Certified bond orders and spin densities of a seven-site cluster with nine bonds in the Hubbard model

The seven sites have one orbital each, and the nine bonds are 1–2–3–4–5, 1–4, 1–5, 1–7, 3–7 and 4–6. The Hamiltonian is H = −t Σ hᵢⱼ + U Σ nᵢ↑nᵢ↓, where hᵢⱼ = Σσ (c†ᵢσ cⱼσ + h.c.) hops along a bond. Here t = 1 and U = 3, so energies are in units of t.

Consider the lowest state of this finite lattice model with five electrons and total spin S = Sᶻ = 1/2, or the equal mixture if there are several. We bound its expectation values of 12 local operators X, such as h₄₅, Sᶻ₆, n₂↑n₂↓ and S₄·S₆. A bond's order is ⟨hᵢⱼ⟩/2.

Bounds are rounded outwards (lower ones down, upper ones up, after a tiny safety margin that can shift even round values). Ratios and percentages come from the printed numbers.

The one-electron levels are −2.876, −1, −0.468, 0, 0.421, 1.398 and 2.525, so five free electrons leave an open shell, with one in the orbital at −0.468. Site by site, the frontier orbital is (0.47, 0.03, −0.45, −0.26, 0.43, −0.57, 0.03) at −0.468. A Lanczos vector of spin 1/2 over 735 determinants shows that the lowest doublet has ⟨H⟩ ≤ −6.4057, against −5.8586 for the best determinant found, a correlation energy of 0.5471. So that doublet's ⟨X⟩ lies between the least and greatest values over all moments that obey its ceiling on ⟨H⟩, make ⟨A†B⟩ a positive semidefinite matrix, and have ⟨A†Z⟩ = 0 for Z = Σnᵢ − 5 and the total Sᶻ − 1/2 and S⁺. They are also invariant under the symmetry (2↔7). A and B run over 1, cᵢσ, nᵢ, nᵢ↑nᵢ↓, cᵢ↑cᵢ↓ and the spins Sᵢ and the families below, together with adjoints, spin-rotated images and i ↔ j.

level | added | moments | ⟨H⟩ ≥ | room under the ceiling | room/correlation energy | seconds for all X
1 | nᵢ↓cᵢ↑ on the 7 sites | 317 | −6.9401 | 0.5344 | 98% | 1.7
2 | Sᶻᵢcⱼ↑ + S⁻ᵢcⱼ↓ on the 9 bonds | 747 | −6.6250 | 0.2193 | 40% | 9.5
3 | Sᶻᵢcₖ↑ + S⁻ᵢcₖ↓ on the 10 pairs i, k two bonds apart | 1533 | −6.5019 | 0.0962 | 18% | 65
4 | stationarity conditions, ⟨[H, A†B]⟩ = 0, true of any eigenstate, for A and B of the form cᵢ↑ or nᵢ↓cᵢ↑ | 1621 | −6.5006 | 0.0949 | 17% | 74

Each end of each interval on ⟨X⟩ has its own verified certificate.

X | free electrons | level 1 | level 2 | level 3 | level 4 | symmetry-averaged trial state
h₁₂ | 0.661 | [0.05, 1.15] | [0.24, 1.00] | [0.335, 0.881] | [0.439, 0.805] | 0.578
h₁₄ | 0.759 | [−0.12, 1.41] | [0.21, 1.27] | [0.400, 1.145] | [0.500, 1.036] | 0.846
h₁₅ | 1.112 | [0.23, 1.63] | [0.48, 1.42] | [0.733, 1.325] | [0.817, 1.227] | 1.079
h₃₄ | 0.340 | [−0.43, 1.24] | [−0.20, 0.96] | [−0.050, 0.751] | [0.092, 0.635] | 0.279
h₄₅ | 1.127 | [0.06, 1.59] | [0.55, 1.47] | [0.727, 1.349] | [0.823, 1.238] | 1.093
h₄₅ − h₃₄ | 0.787 | [−0.86, 1.70] | [−0.21, 1.46] | [0.109, 1.263] | [0.268, 1.073] | 0.814
Sᶻ₂ | 0.0003 | [−0.20, 0.34] | [−0.13, 0.28] | [−0.078, 0.154] | [−0.066, 0.150] | −0.020
Sᶻ₆ | 0.160 | [−0.25, 0.50] | [−0.23, 0.46] | [−0.064, 0.410] | [−0.032, 0.386] | 0.262
n₂↑n₂↓ | 0.070 | [−0.001, 0.137] | [0.000, 0.088] | [0.004, 0.064] | [0.008, 0.055] | 0.026
n₄↑n₄↓ | 0.197 | [−0.01, 0.31] | [0.00, 0.24] | [0.030, 0.183] | [0.050, 0.145] | 0.102
S₃·S₄ | −0.005 | [−0.64, 0.64] | [−0.26, 0.11] | [−0.172, 0.074] | [−0.165, 0.069] | −0.014
S₄·S₆ | −0.151 | [−0.68, 0.68] | [−0.46, 0.05] | [−0.383, −0.032] | [−0.350, −0.049] | −0.205

Level 3 proves that ⟨h₄₅⟩ > ⟨h₃₄⟩ and that the interaction lowers ⟨n₂↑n₂↓⟩. No level proves that the interaction lowers ⟨S₄·S₆⟩ or that the spin density on site 2 is negative, as in the trial state. Subtracting level 4's intervals of h₄₅ and h₃₄ would give [0.188, 1.146], 1.19 times as wide as bounding the difference itself. Stationarity narrows the intervals by 5% for S₃·S₄ up to 38% for n₄↑n₄↓.

A worse trial state raises the ceiling. At level 3 the interval for h₃₄ then grows like this:

ceiling raised by | room | interval | width/√room
0 | 0.0962 | [−0.050, 0.751] | 2.6
0.1 | 0.1962 | [−0.212, 0.923] | 2.6
0.3 | 0.3962 | [−0.431, 1.151] | 2.5
1 | 1.0962 | [−0.889, 1.577] | 2.4

From the first row to the third, the width goes as the room to the power 0.48, near the ½ expected if the least energy at fixed ⟨X⟩ is quadratic in ⟨X⟩.